Ground state of 4 logarithmic charges on the half-line x > −3 beside 2 fixed charges

4 classical unit charges move on the half-line x > −3, with the pair energy −ln|x − x′|. Each also has the energy U(x) = x − ln|x + 3| − 5 ln|x|, from a uniform field, a charge 1 fixed at −3 and a charge 5 fixed at 0. Find the lowest energy E₀, and how many charges lie on each side of 0.

Bounds, including the cost of any other n, are rounded outwards (lower ones down, upper ones up). Gaps come from the printed bounds.

With the order fixed, and the number n of charges left of 0, every term is convex, so the energy lies above its tangent plane and a stationary point is that sector's minimum. Following Stieltjes, let y = Π(x − x_i). The force on x_i from the other mobile charges is y″/(2y′), and must equal U′ = 1 − 1/(x + 3) − 5/x. So (x² + 3x)y″ + (−2x² + 6x + 30)y′ vanishes at all 4 zeros of y, and is a multiple of y. The leading power fixes the factor as −8x + λ, with λ still free.

Moving −8xy to the left leaves a tridiagonal eigenvalue problem for λ:
1 ↦ 8x
x ↦ 6x² + 6x + 30
x² ↦ 4x³ + 14x² + 66x
x³ ↦ 2x⁴ + 24x³ + 108x²
x⁴ ↦ 36x⁴ + 156x³
The leading minors of λ minus this matrix, by the three-term recursion, are
λ
λ² − 6λ − 240
λ³ − 20λ² − 552λ + 3360
λ⁴ − 44λ³ − 504λ² + 19200λ + 23040
λ⁵ − 80λ⁴ + 768λ³ + 43584λ² − 495936λ − 1877760

The last has 5 real roots. Each gives a y with a different n, as isolating its zeros in interval arithmetic shows, so every sector is covered. Σx and E use the unrounded zeros.
λ | Σx | zeros | n | E, at least
−21.366 | 28.683 | 3.128, 5.348, 8.159, 12.048 | 0 | −26.2963
−3.035 | 19.517 | −2.686, 4.152, 7.059, 10.992 | 1 | −31.2290
15.414 | 10.293 | −2.798, −2.293, 5.65, 9.734 | 2 | −31.738400
34.457 | 0.771 | −2.852, −2.498, −1.916, 8.037 | 3 | −27.9947
54.529 | −9.264 | −2.884, −2.61, −2.182, −1.589 | 4 | −19.8817
Each sector attains its E, so −31.738400 ≤ E₀ ≤ −31.738399, with n = 2. Any other n costs at least 0.50 more. For n = 2, y ≈ x⁴ − 10.29x³ − 16.91x² + 181.3x + 352.8.

Cluster bounds, for comparison. Averaging over all subsets of m charges, E is 12/(m(m − 1)) times the mean energy of a subset in the weaker field tU, with t = (m − 1)/3. The same equation gives a subset's minimum. The last column is the gap per pair, relative to the unit coupling.
m | t | best positions | minimum | factor | lower bound | gap
2 | 1/3 | −2.682, 7.971 | −6.12331 | 6 | −36.740 | 83%
3 | 2/3 | −2.685, 5.066, 9.994 | −16.63807 | 2 | −33.277 | 26%